The Ge–Cl midpoint density in GeCl⁺ from density matrices under an energy cap

GeCl⁺ has a bond of 2.08 Å, with z pointing from Ge to Cl. Ĥ is the Coulomb Hamiltonian of 10 electrons (38 more are frozen) in 8 orbitals: 10σ² 11σ² 5π⁴ 12σ² of Hartree–Fock (RHF) in cc-pVTZ, and the 3 virtual combinations closest to the STO-3G space. Its rounded integrals define a finite-basis problem, not the continuum one. Energies are in mEh, with totals counted from E(RHF) = −2534.687 Eh. The Fock levels are 10σ −1340 (87% on Cl), 11σ −895 (57% on Ge), 5π −713 (92% on Cl), 12σ −683 (61% on Ge), 6π −191 (92% on Ge) and 13σ 19 (70% on Ge). Percentages are uncertified weights of orbitals on atoms and, below, of vectors in excitations i → a of the RHF determinant (only the largest are listed).

ψ is the lowest of 328 ¹A₁ states (in C₂v), and A is the Ge–Cl midpoint density, the density of all electrons halfway between those nuclei (in a₀⁻³). Operators are projected on these states. Enclose ⟨A⟩ in ψ by semidefinite programs over the 352 elements of the one- and two-electron density matrices, given the electron number N, the spin S and an upper bound U on the energy. Bounds are rounded outwards. Widths are taken from the printed bounds; other table entries, intermediate steps and diagnostics use unrounded values.

The one-electron matrix of A has the rounded eigenvalues 0 (×7), 0.0665, and the frozen electrons add 0.0083. Filling the unrounded ones from either end with 5 pairs gives A₋ = 0.008 ≤ A ≤ A₊ = 0.142. Shell by shell, RHF gives 0.00834 (frozen electrons) + 2×0.02095 (10σ) + 2×0.02456 (11σ) + 2×0.01767 (12σ) ≈ 0.1347. Every state has ⟨O†O⟩ ≥ 0 for O ~ aa (D), a†a† (Q) and a†a (G), and ⟨O†O + OO†⟩ ≥ 0 for aaa (T1) and a†aa (T2). For O ~ a†a that keep its spin and spatial symmetry, the eigenstate ψ also obeys 8 Brillouin equations ⟨[Ĥ, O]⟩ = 0 (B) and, being the lowest, stability, ⟨[O†, [Ĥ, O]]⟩ ≥ 0 (St). So ⟨A⟩ lies between the extremes of A over all density matrices that pass these tests and have ⟨Ĥ⟩ ≤ U; no gap is needed. With U = −46.89, from full CI, verified dual solutions give these intervals, whose widths are in units of 0.00109, the distance from RHF's 0.13470 to the uncertified true 0.13361:
conditions | largest block | seconds | energy ≥ | ⟨A⟩ | width
D and occupations ≤ 2 | 16 | 0.35 | −3575 | [0.008, 0.142] | 120
DQ | 16 | 0.57 | −195 | [0.087, 0.142] | 50
DQG | 24 | 1.3 | −51.5 | [0.1292, 0.1365] | 6.7
DQG + B | 24 | 1.3 | −51.5 | [0.1314, 0.1344] | 2.8
DQG + T1 + T2 | 160 | 35 | −47.02 | [0.1330, 0.1342] | 1.1
DQG + T1 + T2 + B | 160 | 30 | −47.02 | [0.13340, 0.13379] | 0.36

B removes 59% of the DQG width. It cannot raise the energy bound, since the relaxed set is closed under orbital rotations. T1 and T2 take the distance from that bound to U from 4.61 to 0.13, for which a square-root law predicts a width of 0.0073×√(0.13/4.61) ≈ 0.0012; it is 0.0012. Keeping occupations between 0 and 2, DQG + B gives [0.1310, 0.1346] without D, [0.125, 0.136] without Q and [0.092, 0.138] without G.

On states of this N and S, with the squares O†O sorted by O's spin, the DQG certificates read, with rounded multipliers, A − 0.1292 ⪰ 0.000471(U − Ĥ) + squares, whose mean in ψ includes 39% from singlet G, 21% from triplet G and 19% from singlet Q; and 0.1365 − A ⪰ 0.000307(U − Ĥ) + squares, whose mean in ψ includes 41% from singlet G, 22% from triplet Q and 20% from triplet G. DQG's extreme one-electron density matrices (uncertified) differ most in:
element | of A | at the minimum | in ψ | at the maximum
12σ–13σ | 0.0077 | −0.110 | −0.030 | 0.043
11σ–13σ | 0.009 | −0.054 | 0.021 | 0.085
10σ–13σ | 0.0084 | −0.047 | −0.002 | 0.035
5π–6π | 0 | 0.102 | 0.060 | 0.027
The minimum has |⟨[Ĥ, O]⟩| = 93 for the rotation of 11σ into 13σ, and a violated doublet T2 condition, led by a†(5π) a(5π) a(6π). The maximum has |⟨[Ĥ, O]⟩| = 92 for the rotation of 11σ into 13σ, and a violated doublet T2 condition, led by a†(6π) a(13σ) a(12σ).

Looser caps give these intervals, beside the extremes over genuine states under the same cap:
cap U | all ¹A₁ states (uncertified) | DQG | DQG + B | DQG + B + St
none | – | [0.008, 0.142] | [0.013, 0.142] | [0.027, 0.142]
0 (RHF) | [0.119, 0.141] | [0.116, 0.141] | [0.122, 0.137] | [0.122, 0.137]
−43.7 (CISD) | [0.1304, 0.1362] | [0.1278, 0.1373] | [0.1307, 0.1347] | [0.1307, 0.1347]
−46.89 (full CI) | [0.13345, 0.13376] | [0.1292, 0.1365] | [0.1314, 0.1344] | [0.1314, 0.1344]

Under the RHF and CISD caps, DQG + B gives a narrower interval than perfect knowledge of which density matrices belong to states would. With no cap, B and St leave 86% of DQG's interval, and B alone 96%. The RHF value, 0.134701, is first excluded by DQG + B, and DQG + T1 + T2 + B proves that correlation in this space lowers ⟨A⟩ by 0.00091 to 0.00131 a₀⁻³.